7 repelling beads joined by 10 springs

Classical beads a to g move in three dimensions. Each of the springs ab, ad, bc, bd, cd, ce, cf, de, dg, ef has the energy r²/2, and each of the 21 pairs of beads adds 1/r, r being their distance. Springs can cross. Enclose the lowest energy E₀.

Bounds are rounded outwards (lower ones down, upper ones up), the best c down, and energies in other dimensions up. Gaps come from the printed bounds.

For any w > 0, 1/r ≥ m(w) − wr²/2 with m = (3/2)w^(1/3), and equality at w = 1/r³. Giving each pair a weight w leaves Σ m(w) plus a quadratic form in the positions, with the matrix Ω = L − L(w), where L is the springs' graph Laplacian and L(w) that of the weights. So Ω ⪰ 0 proves E₀ ≥ Σ m(w).

Equal weights. The degrees are 2, 3, 4, 5, 3, 2, 1, and det(λ − L) = λ(λ⁶ − 20λ⁵ + 156λ⁴ − 600λ³ + 1181λ² − 1106λ + 385). Its lowest nonzero root, 0.8975, must cover the eigenvalue 7w of L(w), so w = 0.1282 (rounded down) and E₀ ≥ 15.88.

Paths. There are 10, 9, 2 pairs at graph distances D = 1, 2, 3. Try w = c/D³. By Cauchy–Schwarz a pair's r² is at most D times the sum of r² along a shortest path, so it loads each spring there by c/D², shared equally among such paths. The eight heaviest loads, divided by c, are
dg: 1 + 4/4 + 1/9 = 2.1111
de: 1 + 3/4 + (5/6)/9 = 1.8426
ad: 1 + (5/2)/4 + (2/3)/9 = 1.6991
cd: 1 + 2/4 + (5/6)/9 = 1.5926
bc: 1 + 2/4 + (1/3)/9 = 1.537
cf: 1 + (3/2)/4 + (7/6)/9 = 1.5046
bd: 1 + (3/2)/4 = 1.375
ef: 1 + (1/2)/4 + (5/6)/9 = 1.2176
Loads up to 1 keep Ω ⪰ 0, so c ≈ 0.4737. The unrounded c gives m ≈ 1.1693, 0.5846, 0.3898 and E₀ ≥ 17.73. Testing Ω directly allows c = 0.5921, for 19.10.

Free weights. E is convex in the Gram matrix of the beads, so its minimum in 6 dimensions is easy to find, and its unrounded distances give the best w, here rounded down.
pairs | D | r | w | m
ab | 1 | 1.016 | 0.954 | 1.4766
ad | 1 | 1.253 | 0.508 | 1.1969
bc | 1 | 1.145 | 0.666 | 1.3099
bd | 1 | 1.096 | 0.759 | 1.3683
cd | 1 | 1.186 | 0.598 | 1.2637
ce | 1 | 0.966 | 1.11 | 1.5531
cf | 1 | 1.168 | 0.627 | 1.2838
de | 1 | 1.312 | 0.442 | 1.1426
dg | 1 | 1.349 | 0.407 | 1.1116
ef | 1 | 1.068 | 0.821 | 1.4046
ac | 2 | 2.008 | 0.123 | 0.7460
ae | 2 | 2.508 | 0.0633 | 0.5978
ag | 2 | 1.945 | 0.135 | 0.7695
be | 2 | 1.917 | 0.141 | 0.7807
bf | 2 | 2.305 | 0.0816 | 0.6506
bg | 2 | 2.348 | 0.0772 | 0.6387
cg | 2 | 2.463 | 0.0669 | 0.6089
df | 2 | 2.163 | 0.0987 | 0.6932
eg | 2 | 2.145 | 0.101 | 0.6986
af | 3 | 3.163 | 0.0316 | 0.4742
fg | 3 | 3.195 | 0.0306 | 0.4692
Ω has the diagonal 0.185, 0.321, 0.809, 2.187, 0.322, 0.31, 0.182, and exact elimination finds only the positive pivots 0.185, 0.310, 0.430, 0.02, 0.1, 0.0009. So E₀ ≥ 20.2385. Weights of 14 digits (<0.01 s) give 20.248476, and with the best of 150 descents in 3D,
20.248476 ≤ E₀ ≤ 20.248477.

Relative to the upper bound, the gap is 22% with equal weights, 12% with paths, 5.7% with the best c and under 0.0001% with free weights. The relaxed optimum spans 2 dimensions (numerically), with Σx² = 7.68, 3.41 along its principal axes. In a ground state the form ½ Σ Ω_ij x_i·x_j of the 14-digit weights can't exceed their gap, 1×10⁻⁶. Past its lowest 3, the eigenvalues of that Ω exceed 0.070, so the squared distances from a plane sum to at most 3×10⁻⁵. In 1D the best found is 22.913.